The order of the low levels of CHeH⁷⁺ (line, R = 1.5 bohr)

Two electrons move in the continuum around fixed nuclei: C, H and He lie on a line in that order, with spacing R, where R = 1.5. In atomic units Ĥ = h₁ + h₂ + 1/r₁₂, with h = −∇²/2 − 6/r_C − 1/r_H − 2/r_He. Energies omit the nuclear repulsion, 2/1.5 + 6/1.5 + 12/3 ≈ 9.333. The point group is C∞v, of whose rotations about the z axis only multiples of 45° are used to sort the states. Levels are numbered 1¹Σ⁺, 2¹Σ⁺, … in each sector. How much of their order can be proved?

Bounds are rounded outwards (lower ones down, upper ones up). Gaps come from the printed numbers.

The states of h below −2.4 are counted by the eigenvalues above 1 of its Birman–Schwinger kernel. Expanding that in 1518 Sturmians, with a bound on the rest, shows that eigenvalue number 19 is at most 0.965, so there are only 18: 8×σ + 4×π + δ. Gaussian orbitals |i⟩ approximate those, and 7×σ + 3×π + δ more allow for correlation. Bounds on their residuals prove h ≥ Σ eᵢ|i⟩⟨i| − 2.4(1 − P), where P projects on all 33. These are the main ones used below, with their radius about the centre of charge, their mean inverse distance from each kind of centre (which shows where they sit) and their e:

orbital | √⟨r²⟩ | ⟨1/r_C⟩ | ⟨1/r_H⟩ | ⟨1/r_He⟩ | e
1σ | 0.880 | 6.00 | 0.67 | 0.33 | −19.339
2σ | 0.856 | 1.36 | 1.14 | 0.44 | −6.337
1π | 1.19 | 1.51 | 0.64 | 0.33 | −5.792
3σ | 1.55 | 1.53 | 0.50 | 0.29 | −5.566
4σ | 1.9 | 0.52 | 0.94 | 1.60 | −4.870
5σ | 1.7 | 0.74 | 1.21 | 1.15 | −3.925
2π | 1.6 | 0.68 | 0.78 | 0.49 | −3.549

Without repulsion a configuration has its bare energy, the sum of its e. A state with an electron outside P is only known to lie above −19.339 − 2.4 = −21.739, a ceiling on every bound from these orbitals. Bazley's projection restores part of the repulsion: by Cauchy–Schwarz, 1/r₁₂ is at least the operator that is (Q r₁₂ Q)⁻¹ on a set Q of configurations and 0 elsewhere, so that replacement lowers every level. Here Q holds all 1089 products, and the true Ĥ in the same space gives upper bounds (32 s). Each gap is relative to the level's distance below the one-electron ion at −19.334.

level | leading configuration (uncertified) | its bare energy | lower | upper | gap
1¹Σ⁺ | (1σ)² 99% | −19.339 − 19.339 = −38.678 | −35.327 | −35.066 | 1.7%
1³Σ⁺ | 1σ 2σ 94% | −19.339 − 6.337 = −25.676 | −24.612 | −24.599 | 0.25%
2¹Σ⁺ | 1σ 2σ 90% | −19.339 − 6.337 = −25.676 | −24.519 | −24.488 | 0.60%
1³Π | 1σ 1π 97% | −19.339 − 5.792 = −25.131 | −23.855 | −23.837 | 0.40%
2³Σ⁺ | 1σ 4σ 62% | −19.339 − 4.870 = −24.209 | −23.765 | −23.753 | 0.27%
1¹Π | 1σ 1π 95% | −19.339 − 5.792 = −25.131 | −23.745 | −23.704 | 0.94%
3¹Σ⁺ | 1σ 4σ 86% | −19.339 − 4.870 = −24.209 | −23.715 | −23.698 | 0.39%
3³Σ⁺ | 1σ 3σ 62% | −19.339 − 5.566 = −24.905 | −23.695 | −23.680 | 0.35%
4¹Σ⁺ | 1σ 3σ 94% | −19.339 − 5.566 = −24.905 | −23.572 | −23.525 | 1.1%
4³Σ⁺ | 1σ 5σ 93% | −19.339 − 3.925 = −23.264 | −22.574 | −22.531 | 1.3%
5¹Σ⁺ | 1σ 5σ 90% | −19.339 − 3.925 = −23.264 | −22.520 | −22.457 | 2.0%
2³Π | 1σ 2π 94% | −19.339 − 3.549 = −22.888 | −22.279 | −22.253 | 0.89%
2¹Π | 1σ 2π 92% | −19.339 − 3.549 = −22.888 | −22.264 | −22.233 | 1.1%

The same calculation puts every other level at −21.971 or above, so exactly 5·1 + 2·2 + 4·3 + 2·6 = 33 states lie lower, counting each level's spin and spatial degeneracy. The proved order is 1¹Σ⁺ < 1³Σ⁺ < 2¹Σ⁺ < 1³Π < 2³Σ⁺ < {1¹Π, 3¹Σ⁺} < 3³Σ⁺ < 4¹Σ⁺ < 4³Σ⁺ < 5¹Σ⁺ < {2³Π, 2¹Π}, with overlapping enclosures in braces. Repulsion puts 2³Σ⁺ below 1¹Π, although 1σ 4σ starts 0.922 above 1σ 1π.

Separate Temple–Lehmann bounds with correlated Gaussians narrow 1¹Σ⁺ to [−35.0750558, −35.0750087], 1³Σ⁺ to [−24.60190, −24.60064] and 1³Π to [−23.84134, −23.83908].

Where one configuration makes up at least half of both a triplet and a singlet of the same symmetry, the best of these enclosures test Hund's rule. The means are those of the pure configuration in each spin:

configuration | levels | ⟨r₁₂⟩ | ⟨1/r₁₂⟩ | singlet − triplet | lower level
1σ 2σ | 1³Σ⁺, 2¹Σ⁺ | 1.05, 1.02 | 1.16, 1.35 | [0.08164, 0.11390] | triplet
1σ 1π | 1³Π, 1¹Π | 0.891, 0.845 | 1.36, 1.57 | [0.09408, 0.13734] | triplet
1σ 4σ | 2³Σ⁺, 3¹Σ⁺ | 2.52, 2.52 | 0.490, 0.521 | [0.038, 0.067] | triplet
1σ 3σ | 3³Σ⁺, 4¹Σ⁺ | 0.964, 0.935 | 1.24, 1.49 | [0.108, 0.170] | triplet
1σ 5σ | 4³Σ⁺, 5¹Σ⁺ | 2.05, 2.04 | 0.684, 0.745 | [0.011, 0.117] | triplet
1σ 2π | 2³Π, 2¹Π | 1.84, 1.84 | 0.662, 0.687 | [−0.011, 0.046] | undecided